Completing the square for He₂H₃⁶⁺ as a piece of the diamond lattice

Nuclei 1–5, of charges 2, 1, 1, 1, 2, are fixed at (0,2,1), (1,1,0), (2,0,1), (3,1,2) and (4,2,1), in units of 0.5/√3. An electron in ℝ³, at distances r₁, …, r₅ from them, has H = −½Δ − 2/r₁ − 1/r₂ − 1/r₃ − 1/r₄ − 2/r₅ in atomic units. We bound its ground energy E from below by an inequality that holds point by point.

Bounds are rounded outwards (lower ones down, upper ones up). Gaps, and the percentages of them closed, come from the printed numbers.

For any real vector field F, ‖∇ψ + Fψ‖² ≥ 0 shows that E is at least the infimum of W = V + ½div F − ½|F|², V being H's potential. With unit vectors uᵢ pointing away from the nuclei, div uᵢ = 2/rᵢ. So F = 2u₁ + u₂ + u₃ + u₄ + 2u₅ cancels V exactly, but reaches |F| = 7 far away and proves only E ≥ −24.5.

The point group C₂ makes the sites within {1,5} and {2,4} equivalent. The distances are
site | to 1 | to 2 | to 3 | to 4 | to 5
1 | 0 | 0.5 | 0.816 | 0.957 | 1.15
2 | 0.5 | 0 | 0.5 | 0.816 | 0.957
3 | 0.816 | 0.5 | 0 | 0.5 | 0.816

Keep those cusps but let F = Σ fᵢuᵢ weaken with tᵢ = rᵢ/(rᵢ + 0.6). Then V + ½div F = Σ [(fᵢ − Zᵢ)/rᵢ + ½uᵢ·∇fᵢ], Zᵢ being the charges. Tuning the coefficients, and then searching among round ones nearby, gives
f₁ = 2 − t₁ − 3t₁² + t₁t₂ + t₁t₃ − 0.5t₁t₄ + t₁t₅,
f₂ = 1 − 3t₂ − 2.5t₂² + 1.5t₂t₁ + 2.5t₂t₄ + t₂t₅,
f₃ = 1 − t₃ − t₃² + 1.5t₃(t₁+t₅),
and the others by symmetry. Far away every t is 1, so Σ fᵢ = 2×0.5 + 2×0.5 + 2 = 4 and W = −8. At some nearer points, in floating point, with W from the two rounded columns before it:
point | all tᵢ | all fᵢ | V + ½div F | ½F² | W
centroid | 0.51 0.41 0.37 0.41 0.51 | 1.26 0.30 1.06 0.30 1.26 | −9.101 | 0.021 | −9.122
midway 1–2 | 0.29 0.29 0.51 0.59 0.63 | 1.78 0.65 0.94 −0.46 0.96 | −7.934 | 0.465 | −8.399
midway 2–3 | 0.51 0.29 0.29 0.51 0.59 | 1.17 0.68 1.10 −0.10 1.07 | −7.754 | 0.813 | −8.567
midway 1–3 | 0.40 0.32 0.40 0.52 0.60 | 1.54 0.58 1.04 −0.13 1.01 | −8.501 | 0.545 | −9.046
midway 2–4 | 0.52 0.40 0.32 0.40 0.52 | 1.22 0.31 1.07 0.31 1.22 | −9.008 | 0.0001 | −9.008
At a nucleus W stays finite, but can depend on the direction of approach: −7.60 ± 0.45 at 1, −8.07 ± 0.38 at 2 and −7.72 ± 0.92 at 3. The lowest value that a search finds is −9.245, at the distances 0.33, 0.57, 0.74, 0.97, 1.3 from the nuclei. Points prove nothing between them, so interval arithmetic covers space, up to symmetry, with about 200000 boxes, and proves W ≥ −9.25 in all of them and beyond. Hence E ≥ −9.25.

W is concave in the coefficients, so tuning them is a convex problem. The proved floors below come from unrounded coefficients, tuned with a penalty on their size and a margin far away to spare boxes; the last column is the optimum without those, on sample points and uncertified. If ten million boxes give no proof, the penalty is raised, and the table counts only the last try. Gaps are measured from the top of −8.9443 ≤ E ≤ −8.9359, which 11 Sturmian shells give in 1.8 s.
terms in fᵢ | coefficients | E ≥ | gap/(−E) | boxes | time | optimum
tᵢ | 3 | −14 | 57% | 4000 | 0.2 s | −13.9
up to tᵢ² | 6 | −11.5 | 29% | 10000 | 0.2 s | −11.4
up to tᵢ⁴ | 12 | −10.6 | 19% | 50000 | 0.5 s | −10.5
up to tᵢ², tᵢtⱼ | 16 | −9.21 | 3.1% | 300000 | 1.4 s | −9.17
up to tᵢ³, tᵢtⱼ | 19 | −9.07 | 1.5% | 1000000 | 4.8 s | −9.06
up to tᵢ⁴, tᵢtⱼ, tᵢ²tⱼ, tᵢtⱼ² | 42 | −9.014 | 0.87% | 8000000 | 26 s | −9.008

From the optimum −11.4, two more powers of tᵢ close 37% of the gap, and the products tᵢtⱼ instead close 90%. Leaving out one product and its symmetric partners widens the fourth row's optimal gap by under a fifth for t₁t₂ (0.5 apart), t₁t₃ (0.816 apart), t₁t₄ (0.957 apart), t₁t₅ (1.15 apart), t₂t₃ (0.5 apart) or t₂t₄ (0.816 apart).